20 + 2 unequal charges on the sphere S² with the inverse-cube repulsion 1/r³

22 classical particles lie on the unit sphere in ℝ³: 20 of kind A with charge q = 1 and 2 of kind B with charge q = 10. A pair at chord distance r has the energy qq′ times 1/r³. Enclose the lowest total energy E₀.

Bounds are rounded outwards (lower ones down, upper ones up). Unless stated otherwise, gaps come from the printed bounds.

With t = x·y = 1 − r²/2, two unit charges have f(t) = 1/(2 − 2t)^(3/2). The zonal polynomials of S² are P₁ = t, P₂ = (3t² − 1)/2, P₃ = (5t³ − 3t)/2, P₄ = (35t⁴ − 30t² + 3)/8, … By the addition theorem, Σ_ij z_i z_j P_k(t_ij) ≥ 0 for any weights z.

First take z = q. Then any h = Σ c_k P_k ≤ f with c₁, c₂, … ≥ 0 gives E₀ ≥ [1600c₀ − 220h(1)]/2, as Σq = 40 and Σq² = 220. That is the Delsarte–Yudin problem for M = 80/11 ≈ 7.273 equal particles. If their low multipoles vanished, a particle's partners would have Σ t^j = M⟨t^j⟩ − 1, with the uniform average ⟨t^j⟩, that is −1, 1.4242, −1, 0.4545, … The best h of degree m touches f at the nodes t of their Gauss or Radau rule, with weights w, and proves 110 Σ w f. The table uses the unrounded t and w.
m | t (w) | f(t) | lower bound
1 | −0.159 (6.27) | 0.2832 | 195
2 | −1 (1.39), 0.080 (4.88) | 0.1250, 0.4010 | 234
3 | −7/9 (2.17), 1/6 (4.11) | 0.1492, 0.4648 | 245

A single h touches f at the same t for all pairs, whatever their charges. Instead give pairs of the kinds a and b their own h_ab = c_ab + Σ G_k[a, b] P_k ≤ f. If the matrices G_k are positive semidefinite, each multipole term T_k = ½ Σ_ij q_i q_j G_k[a_i, a_j] P_k(t_ij) is nonnegative, and E is a constant plus Σ_pairs qq′(f − h_ab) + Σ T_k. A certificate of degree 4, checked in interval arithmetic, is
h_AA = 0.8999 + 1.866 P₁ + 1.856 P₂ + 1.376 P₃ + 0.611 P₄
h_AB = 0.6479 + 0.96 P₁ + 0.642 P₂ + 0.27 P₃ + 0.05 P₄
h_BB = 0.4439 + 0.494 P₁ + 0.223 P₂ + 0.053 P₃ + 0.005 P₄
The G_k pass an exact positivity test, with determinants 0.00020, 0.0017, 2.8×10⁻⁵, 0.00056. The constant is qq′c_ab for each pair, less ½q² Σ_k G_k[a, a] for each particle:
E₀ ≥ 190 × 0.8999 + 400 × 0.6479 + 100 × 0.4439 − 10 × 5.709 − 100 × 0.775 = 339.941.

Semidefinite programs give the best certificates. The middle columns are the dual optimum's nearest shell with at least 0.05 partners, as t (partners), and are uncertified.
degree | A around A | A around B | B around B | lower bound | seconds
1 | 0.052 (19) | −0.167 (20) | −0.437 (1) | 205 | 0.08
2 | 0.372 (13.12) | 0.073 (18.64) | −1 (1) | 264 | 0.1
4 | 0.665 (7.59) | 0.243 (13.05) | −0.801 (1) | 340.5 | 0.2
6 | 0.74 (5.1) | 0.395 (8.92) | −0.616 (0.24) | 373.42 | 0.3
8 | 0.754 (4.5) | 0.439 (7.66) | −0.936 (1) | 379.89 | 0.3
13 | 0.756 (4.45) | 0.44 (7.59) | −0.931 (1) | 380.20 | 0.6
22 | 0.756 (4.44) | 0.442 (7.51) | −0.93 (1) | 380.26 | 1.4

The best of 800 numerical descents (point group C2) has its nearest pairs in these ranges (up to four in a row).
pairs | t (partners) | energy of all such pairs
A around A | 0.81 to 0.68 (4.4), 0.44 (0.2), 0.38 to 0.01 (5.2), −0.19 to −0.62 (5.6) | 177.384
A around B | 0.49 to 0.36 (8), −0.08 to −0.18 (7), −0.29 (1), −0.42 (1) | 192.033
B around B | −0.93 (1) | 13.200
So 380.26 ≤ E₀ ≤ 382.62. Relative to the upper bound, the gap is 36% with a single h of degree 3, and with matrices 46% at degree 1, 31% at 2, 11% at 4, 2.4% at 6, 0.71% at 8, 0.63% at 13 and 0.62% at 22.

From unrounded values, the last gap comes from f − h on AA pairs (42%), f − h on AB pairs (10%), T₄ (7%), T₅ (6%) and other terms, each no larger (35% in all). In the degree-22 certificate, the top eigenvectors of G₁, G₂, …, times the charges, weight a B 4.28, 2.86, 1.52, 0.3, −0.62, −1.17, −1.38, −0.15 times as much as an A, against the charge ratio 10.